Boundary terms in a cluster bound for the t–J model on the dimerized chain at n = 2/3

Spin-½ electrons move on an infinite one-dimensional lattice with sites A and B in each cell, and the operators c are projected so that no site is doubly occupied. Each cell's bonds, with the far end's cell offset in brackets, are of two types:
  α (strong): A–B, with t = 1, J = 0.4
  β (weak): B–A(1), with t = 0.3, J = 0.04
Each site has two bonds.

  H = Σ_bonds [−t T_ij + J(S_i·S_j − (1/4) n_i n_j)],

with T_ij = Σ_σ (c†_iσ c_jσ + h.c.), n_i = n_i↑ + n_i↓ and S_i the spin at i. There are n = 2/3 electrons per site, or 4/3 per cell, and e is the ground-state energy per site.

Take the cluster A0 B0 A1 B1 A2 B2 A3, with sites numbered 1 to 7 in that order. Sites are named by position, so B1 is site B of cell 1. Which equalities between the means of equivalent operators raise its lower bound on e most, starting from equal weights?

Bounds are rounded outwards (lower ones down, upper ones up). Gaps and percentages come from the printed numbers.

Averaging a ground state over the lattice's symmetries keeps its energy and gives equivalent terms equal means. All sites are equivalent. So if a cluster operator h has the same total coefficient, for each type of term, as one cell of H − μ Σ n_i, then 2e − (4/3)μ = ⟨h⟩, which is at least the lowest level λ of h over all sectors of particle number and Sᶻ. Each bound has its own best μ, and a cluster's means refer to a mixture of the lowest states of h with the right density. The cluster has the bonds α 12 34 56, β 23 45 67. Equal weights give
  h = −(1/3)(T_12 + T_34 + T_56) − 0.1(T_23 + T_45 + T_67) + (2/15)(S_1·S_2 + S_3·S_4 + S_5·S_6) − (1/30)(n_1 n_2 + n_3 n_4 + n_5 n_6) + (1/75)(S_2·S_3 + S_4·S_5 + S_6·S_7) − (1/300)(n_2 n_3 + n_4 n_5 + n_6 n_7) − μ[(2/7)(n_1 + n_2 + n_3 + n_4 + n_5 + n_6 + n_7)],
and e ≥ −0.47155 at μ ≈ 0.57. The largest sector has 210 states. Some of the means that should agree are (uncertified)
  T_12 0.756, T_34 0.642, T_56 0.818;
  S_1·S_2 −0.162, S_3·S_4 −0.232, S_5·S_6 −0.113;
  n_1 n_2 0.239, n_3 n_4 0.344, n_5 n_6 0.176;
  T_23 0.363, T_45 0.288, T_67 0.355;
  S_2·S_3 −0.127, S_4·S_5 −0.074, S_6·S_7 −0.307;
  n_2 n_3 0.363, n_4 n_5 0.377, n_6 n_7 0.503;
  n_1 0.634, n_2 0.602, n_3 0.664, n_4 0.672, n_5 0.592, n_6 0.580, n_7 0.923.

Upper bounds come from trial states. Uncorrelated sites, filled at random, have energy −11/450. A Fermi sea with one fixed spin direction on each site (a net spin of 0.33 per site) gives e ≤ −0.38324. Matrix-product states of bond dimension 16, 40 and 100 give e ≤ −0.44366, −0.44413 and −0.44421. A gap is the distance from a lower bound to −0.44421, relative to the energy −11/450 + 0.44421 ≈ 0.41977 gained over the uncorrelated sites.

If operators F and G are equivalent in the lattice, a multiple of F − G may be added to h, and the best one forces ⟨F⟩ = ⟨G⟩. We write S_ij = ½ c†_i σ c_j + h.c. (σ being the Pauli matrices). For the five types of operator whose means disagree most, among simple ones on up to three orbitals, imposing just the most violated relation gives
  S_5·S_34 − S_7·S_56, with mean 0.452: e ≥ −0.47015;
  n_7 T_56 − n_5 T_34, with mean 0.412: e ≥ −0.46806;
  n_7 − n_6, with mean 0.343: e ≥ −0.46083;
  n_3 n_7 − n_2 n_6, with mean 0.269: e ≥ −0.46674;
  n_4 n_7 − n_2 n_5, with mean 0.267: e ≥ −0.46721.
Each step below makes such trials and keeps the best, reoptimizing all coefficients. An arrow is a translation, and ~ another symmetry.
step | F | G | their sites | ⟨F⟩, ⟨G⟩ before | both after | lower bound | its rise as a share of the starting gap
1 | n_7 | n_6 | A3 ~ B2 | 0.923, 0.580 | 0.733 | −0.46083 | 39%
2 | n_6 T_57 | n_4 T_35 | B2 A2 A3 → B1 A1 A2 | 0.504, 0.088 | 0.187 | −0.45827 | 9.4%
3 | n_7 | n_2 | A3 ~ B0 | 0.761, 0.569 | 0.689 | −0.45589 | 8.7%
4 | S_3·S_24 | S_6·S_57 | A1 B0 B1 ~ B2 A2 A3 | −0.159, −0.300 | −0.216 | −0.45263 | 12%
5 | T_37 | T_15 | A1 A3 → A0 A2 | −0.096, −0.221 | −0.174 | −0.45221 | 1.5%
6 | n_2 T_13 | n_4 T_35 | B0 A0 A1 → B1 A1 A2 | 0.211, 0.140 | 0.168 | −0.45205 | 0.6%
7 | n_1 T_24 | n_3 T_46 | A0 B0 B1 → A1 B1 B2 | 0.217, 0.156 | 0.186 | −0.45184 | 0.8%
8 | S_1·S_34 | S_6·S_34 | A0 A1 B1 ~ B2 A1 B1 | −0.008, −0.048 | −0.023 | −0.45157 | 1.0%
9 | T_67 | T_23 | B2 A3 → B0 A1 | 0.445, 0.389 | 0.403 | −0.45132 | 0.9%

Steps 2, 4, 5, 6, 7 and 8 bring in operators that h did not contain. Rounded to three decimals, the final certificate, at μ = 0.517, adds to h
  0.051(n_7 − n_6) − 0.003(n_6 T_57 − n_4 T_35) + 0.088(n_7 − n_2) + 0.084(S_3·S_24 − S_6·S_57) + 0.015(T_37 − T_15) + 0.017(n_2 T_13 − n_4 T_35) + 0.009(n_1 T_24 − n_3 T_46) + 0.034(S_1·S_34 − S_6·S_34) + 0.018(T_67 − T_23).
With 0, 1, 2, … electrons the lowest levels are about 0.00, −0.59, −1.12, −1.568, −1.592, −1.592, −1.559, −1.44. The proved minimum gives e ≥ [−1.59215 + 0.517 × 4/3]/2 ≥ −0.45141. A separate certificate, not shown, has less rounded coefficients, and its own minimum over all particle numbers gives −0.45132.

Optimizing the weights of H's terms imposes 18 relations and gives −0.45129. Whole families add to that:
family | more relations | lower bound | share of that gap closed
+ S_k·S_ij | 60 | −0.44945 | 26%
+ n_k T_ij | 60 | −0.44951 | 25%
+ n_k S_i·S_j | 60 | −0.45026 | 15%
+ T_ij | 8 | −0.45062 | 9.5%
+ S_i·S_j | 8 | −0.45086 | 6.1%
+ n_k n_i n_j | 20 | −0.45097 | 4.5%
+ n_i n_j | 8 | −0.45109 | 2.8%
+ the families on up to two orbitals together | 24 | −0.45015 | 16%
The single families' largest mismatches at the optimized weights are S_7·S_34 0.019 against S_5·S_12 −0.014; n_6 T_57 0.229 against n_2 T_13 0.161; n_2 S_3·S_7 0.001 against n_7 S_2·S_6 −0.022; T_57 0.262 against T_13 0.203; S_3·S_7 −0.021 against S_2·S_6 −0.050; n_3 n_4 n_7 0.221 against n_1 n_2 n_5 0.205; n_3 n_7 0.439 against n_1 n_5 0.429.

The gap 0.00594 of the bound −0.45015 splits among the terms of H by the difference of their uncertified means:
term | coefficient per site | mean in the bound | in the best trial state | part of the gap
T_ij on α bonds | −0.5 | 0.6473 | 0.6476 | −0.0002
S_i·S_j on α bonds | 0.2 | −0.2185 | −0.2214 | −0.0006
n_i n_j on α bonds | −0.05 | 0.3407 | 0.3405 | 0.00001
T_ij on β bonds | −0.15 | 0.4070 | 0.3650 | 0.0063
S_i·S_j on β bonds | 0.02 | −0.1354 | −0.1161 | 0.0004
n_i n_j on β bonds | −0.005 | 0.4019 | 0.4089 | −0.00004

Result: −0.44945 ≤ e ≤ −0.44421, a gap of 1.2%. The lower bound comes from adding the family S_k·S_ij, by a separate certificate that is not shown. The best mean-field energy found, −0.38324, is too high by 0.06097 to 0.06621.